The one-dimensional soft-Coulomb model of [Li–He–He]³⁺

Four electrons on a continuous line repel by w(r) = 1/√(r² + 2.25), in atomic units. Fixed nuclei of charges 3, 2 and 2 at x = −3.25, 0.75 and 3.25 attract each with v(x) = −3/√((x + 3.25)² + 2.25) − 2/√((x − 0.75)² + 2.25) − 2/√((x − 3.25)² + 2.25). E is the lowest singlet. Nuclear repulsion is not included.

Bounds, including those on v, orbital energies and Onsager's cost, are rounded outwards (lower ones down, upper ones up). Gaps and the percentage recovered come from the printed numbers.

Cutting the line at ±10 with Neumann conditions can only lower E, and v ≥ −0.769 outside. With one, two, three or four electrons out there, their repulsion dropped and the rest bounded as below, the energy is at least −6.523 − 0.769 = −7.292, −4.748 − 2 × 0.769 = −6.286, −2.545 − 3 × 0.769 = −4.852 or −4 × 0.769 = −3.076. So a lower bound for |x| < 10 holds on the whole line, up to −7.292.

At the nuclei, v(−3.25) = −2 − 2/√18.25 − 2/√44.5 = −2.768, v(0.75) = −3/√18.25 − 4/3 − 2/√8.5 = −2.722 and v(3.25) = −3/√44.5 − 2/√8.5 − 4/3 = −2.469. Inside the cuts, orbitals 1 to 6 have energies of at least −2.545, −2.423, −2.126, −1.824, −1.525, −1.263. Dropping w gives E ≥ −2 × 2.545 − 2 × 2.423 = −9.936.

Onsager: w is positive definite, so the four electrons with countercharges 1.6, 1.3 and 0.9 at −3.25, 0.75 and 3.25 have energy ≥ 0, self-terms included. In place of their repulsion, v becomes −1.4/√((x + 3.25)² + 2.25) − 0.7/√((x − 0.75)² + 2.25) − 1.1/√((x − 3.25)² + 2.25), at a cost of ½(4 + 1.6² + 1.3² + 0.9²)w(0) + 1.17w(2.5) + 2.08w(4) + 1.44w(6.5) ≤ 4.125. The new levels inside the cuts give E ≥ −2 × 1.113 − 2 × 1.023 − 4.125 = −8.397, recovering 79% of w's effect (about 1.96).

A preliminary trial state gives E ≤ −7.97. Bazley's inequality w ≥ P[P(w + c)⁻¹P]⁻¹P − c holds for any projection P and shift c > 0. If P keeps the orbital products with energy under the cutoff −7.97 + 6c, all others stay at or above −7.97, and a finite matrix gives the bound. Projected singly, the pairs in the orbitals (1,1,2,2), even or odd under exchange, would trade means for harmonic means:
pair | number | ⟨w⟩ | 1/⟨1/(w + 0.02)⟩ − 0.02
(1,1) even | 1 | 0.429 | 0.364
(1,2) odd | 3 | 0.371 − 0.111 ≈ 0.260 | 0.235
(1,2) even | 1 | 0.371 + 0.111 ≈ 0.482 | 0.427
(2,2) even | 1 | 0.394 | 0.302
First order is about −9.936 + 0.429 + 3 × 0.260 + 0.482 + 0.394 ≈ −7.851. The cutoff −7.85 keeps 73 singlets and gives −7.978. The best trial state's main configurations in the first eight orbitals have these uncertified weights.
orbitals | energy | in that matrix's lowest state | in the best trial state
(1,1,2,2) | −2 × 2.545 − 2 × 2.423 = −9.936 | 0.8005 | 0.7993
(1,2,2,3) | −2.545 − 2 × 2.423 − 2.126 = −9.517 | 0.1251 | 0.1236
(1,1,2,4) | −2 × 2.545 − 2.423 − 1.824 = −9.337 | 0.0483 | 0.0486
(1,1,2,3) | −2 × 2.545 − 2.423 − 2.126 = −9.639 | 0.0079 | 0.0082
(1,2,2,5) | −2.545 − 2 × 2.423 − 1.525 = −8.916 | 0.0059 | 0.0061
(1,1,3,3) | −2 × 2.545 − 2 × 2.126 = −9.342 | 0.0036 | 0.0038
(1,1,2,6) | −2 × 2.545 − 2.423 − 1.263 = −8.776 | 0.0023 | 0.0026
all others | – | 0.0064 | 0.0078

Rayleigh–Ritz with walls at ±10 gives upper bounds, and gaps are relative to w's effect, 1.96.
c | cutoff | Neumann states | lower | upper | gap | time
0.02 | −7.85 | 73 | −7.9775 | −7.9725 | 0.26% | 80 ms
0.15 | −7.07 | 201 | −7.9745 | −7.9731 | 0.071% | 0.14 s
0.3 | −6.17 | 502 | −7.97373 | −7.97331 | 0.021% | 0.29 s
0.5 | −4.97 | 1271 | −7.97348 | −7.97336 | 0.0061% | 1.2 s
So −7.97348 ≤ E ≤ −7.97336. The trial state has ⟨Σw⟩ ≈ 1.86 and largest natural occupations 1.987, 1.971, 0.031, 0.010, with 1.86, 1.18 and 0.96 electrons nearest to x = −3.25, 0.75 and 3.25.

Moving the three nuclei gives:
spacings | nuclear repulsion | that plus E
3, 1.5 | 4w(1.5) + 6w(3) + 6w(4.5) = 4.9394 | [−4.00251, −4.00199]
3.5, 2 | 4w(2) + 6w(3.5) + 6w(5.5) = 4.2281 | [−4.19814, −4.19769]
4, 2.5 | 4w(2.5) + 6w(4) + 6w(6.5) = 3.6759205 | [−4.29756, −4.29743]
4.5, 3 | 4w(3) + 6w(4.5) + 6w(7.5) = 3.2419 | [−4.34307, −4.34267]
5.5, 4 | 4w(4) + 6w(5.5) + 6w(9.5) = 2.6126 | [−4.37385, −4.37293]
The total falls at each step outwards.